Densest packings on the centred rectangular lattice that avoid given separations

The infinite centred rectangular lattice consists of the integer points (x, y) with x + y even, with metric R² = x² + 2y². Each site has an occupation n = 0 or 1. Pairs fall into symmetry classes, and no two particles may form a pair of an excluded class.

class | R² | example | pairs per site
1 | 3 | (0,0) to (1,1) | 2
3 | 8 | (0,0) to (0,2) | 1
5 | 12 | (0,0) to (2,2) | 2
6 | 16 | (0,0) to (4,0) | 1
8 | 24 | (0,0) to (4,2) | 2

Bound the greatest density θ of this hard-core gas, over all configurations, when the excluded classes are {1, 5}, {1, 3, 5}, {1, 3, 5, 6} or {1, 3, 5, 6, 8}.

An inequality that holds in every state of a small cluster can be averaged over all the cluster's symmetry images. That makes it a linear constraint on θ = ⟨n⟩ and on each class's P = ⟨nᵢnⱼ⟩ in any configuration, periodic or not. Below, a, b, c, … are the values on a cluster's sites, in order, and brackets give the classes of their pairs.

Excluding {1, 5}.
On the pair a (0,0), b (1,1) [excluded], ⟨(1−a)(1−b)⟩ = 1 − 2θ ≥ 0. Hence θ ≤ 1/2.
On the straight row a (0,0), b (1,1), c (2,2) [all pairs excluded], only one particle fits, so 1 − 3θ ≥ 0. Hence θ ≤ 1/3.
With particles only where y ≡ 0 mod 3 (3-site cell), θ = 1/3 is attained.

Excluding {1, 3, 5}. The bound θ ≤ 1/3 still holds.
With the same packing, θ = 1/3 is attained.

Excluding {1, 3, 5, 6}.
On (−2,0), (0,0), (2,0) [ac excluded; ab, bc in a further class 2, with R² = 4], the integer N = a−b+c has ⟨N⟩ = θ and ⟨N²⟩ = 3θ − 4P₂, so N(N−1) ≥ 0 gives θ − 2P₂ ≥ 0. On a (0,0), b (2,0), c (1,1), d (0,2), e (2,2) [ac, ad, ae, bc, bd, be, cd, ce excluded; ab, de in 2], N = a+b+c+d+e has ⟨N⟩ = 5θ and ⟨N²⟩ = 5θ + 4P₂, so (N−1)(N−2) ≥ 0 gives 1 − 5θ + 2P₂ ≥ 0. Adding these two cancels P₂ and leaves 1 − 4θ ≥ 0. Hence θ ≤ 1/4.
With particles only where 3x − y ≡ 0, 6 mod 16 (8-site cell), θ = 1/4 is attained.

Excluding {1, 3, 5, 6, 8}.
On a (−2,0), b (0,0), c (2,0), d (−1,1), e (1,1), f (−2,2), g (0,2), k (2,2), add these lines, whose means follow the arrows:
  −(b + g) − 4(a + c + f + k) → −18θ
  ab + bc + fg + gk − 4de → 0, in class 2
Over 18 allowed states the least sum is −4, so 2 − 9θ ≥ 0. Hence θ ≤ 2/9.
With particles only where 2x + y ≡ 0, 4 mod 9 (9-site cell), θ = 2/9 is attained.

excluded classes | sites in the largest cluster that the bound uses | upper bound | packing's density | gap relative to that density
{1, 5} | 3 | 1/3 | 1/3 | 0
{1, 3, 5} | 3 | 1/3 | 1/3 | 0
{1, 3, 5, 6} | 5 | 1/4 | 1/4 | 0
{1, 3, 5, 6, 8} | 8 | 2/9 | 2/9 | 0